Two strictly correlated electrons in an exponential dot with a dome-shaped core

In the continuous plane, two electrons have a density ρ that is the sum of a part ∝ √(1 − r²/4) for r < 2, holding 1.5, and a part ∝ exp(−0.4r), holding 0.5. Pairs at distance d repel with w = 1/d. V is the least mean repulsion of any plan, a joint distribution of the two positions with density ρ.

Bounds on the repulsion are rounded outwards (lower ones down, upper ones up). Gaps come from the printed numbers.

The distance is at most r₁ + r₂, with equality on opposite sides of the centre. Its mean is therefore at most ∫rρ ≈ 1.5·1.178 + 0.5·5 = 4.267, and as w is falling and convex, V ≥ w(∫rρ) ≥ 0.234. Placing the second electron at −r₁ gives V ≤ ∫ρ/(4r) ≤ 0.492. Convexity also makes it best to match small radii with large ones, since swapping partners brings two distances closer together whenever one pair has both larger radii. With N(r) the mean number within r, the optimal plan has N(r₁) = t and N(r₂) = 2 − t, for t uniform in (0, 1). The two radii meet at r = 1.39.

To bound its energy, cut t into K equal slices. Since w is convex, a pair's mean repulsion in a slice is at least w at its mean distance (Jensen), and at most the chord of w there, drawn across all distances that the positions' ranges allow (w at the least, if they are unbounded). For K = 5, with the chords from unrounded radii:
t | inner radius | outer radius | mean distance | repulsion ≥ | ≤
0 to 0.2 | 0 to 0.585 | 5.06 to ∞ | 0.388 + 8.38 | 0.114 | 0.198
0.2 to 0.4 | 0.585 to 0.838 | 2.06 to 5.06 | 0.718 + 3.48 | 0.238 | 0.279
0.4 to 0.6 | 0.838 to 1.04 | 1.74 to 2.06 | 0.9427 + 1.855 | 0.357 | 0.361
0.6 to 0.8 | 1.04 to 1.22 | 1.56 to 1.74 | 1.13 + 1.65 | 0.359 | 0.361
0.8 to 1 | 1.22 to 1.39 | 1.39 to 1.56 | 1.31 + 1.48 | 0.358 | 0.361

Averaging over the slices, with the last upper bound standing for V in gap/V:
K | V ≥ | V ≤ | gap/V | time
1 | 0.234 | 0.718 | 167% | <0.01 s
2 | 0.266 | 0.456 | 66% | <0.01 s
5 | 0.2852 | 0.3120 | 9.3% | 0.01 s
20 | 0.28901 | 0.29112 | 0.73% | 0.04 s
100 | 0.289323 | 0.289482 | 0.055% | 0.2 s
500 | 0.2893437 | 0.2893596 | 0.0055% | 0.9 s

The dual certificate is the Kantorovich potential u, with u′(r) = w′(r + f), where f is the partner's radius, and u(∞) = 0. Then u(r₁) + u(r₂) − w(d) is greatest on the plan, where it equals 0.547, so V = ∫ρu − 0.547. Uncertified values:
r | N(r) | f | w(r + f) | u(r) | u(f)
0.13 | 0.010 | 14.5 | 0.068 | 0.546 | 0.069
0.29 | 0.050 | 9.71 | 0.100 | 0.545 | 0.101
0.5 | 0.147 | 6.17 | 0.150 | 0.542 | 0.155
0.72 | 0.299 | 3.45 | 0.240 | 0.534 | 0.252
0.89 | 0.448 | 1.91 | 0.357 | 0.518 | 0.386
1 | 0.556 | 1.786 | 0.359 | 0.503 | 0.402
1.2 | 0.774 | 1.585 | 0.359 | 0.478 | 0.428
1.3 | 0.890 | 1.486 | 0.359 | 0.465 | 0.441
1.4 | 1.008 | 1.386 | 0.359 | 0.452 | 0.454
1.6 | 1.244 | 1.184 | 0.359 | 0.426 | 0.480
2.1 | 1.603 | 0.835 | 0.341 | 0.363 | 0.524
6.1 | 1.850 | 0.505 | 0.151 | 0.156 | 0.542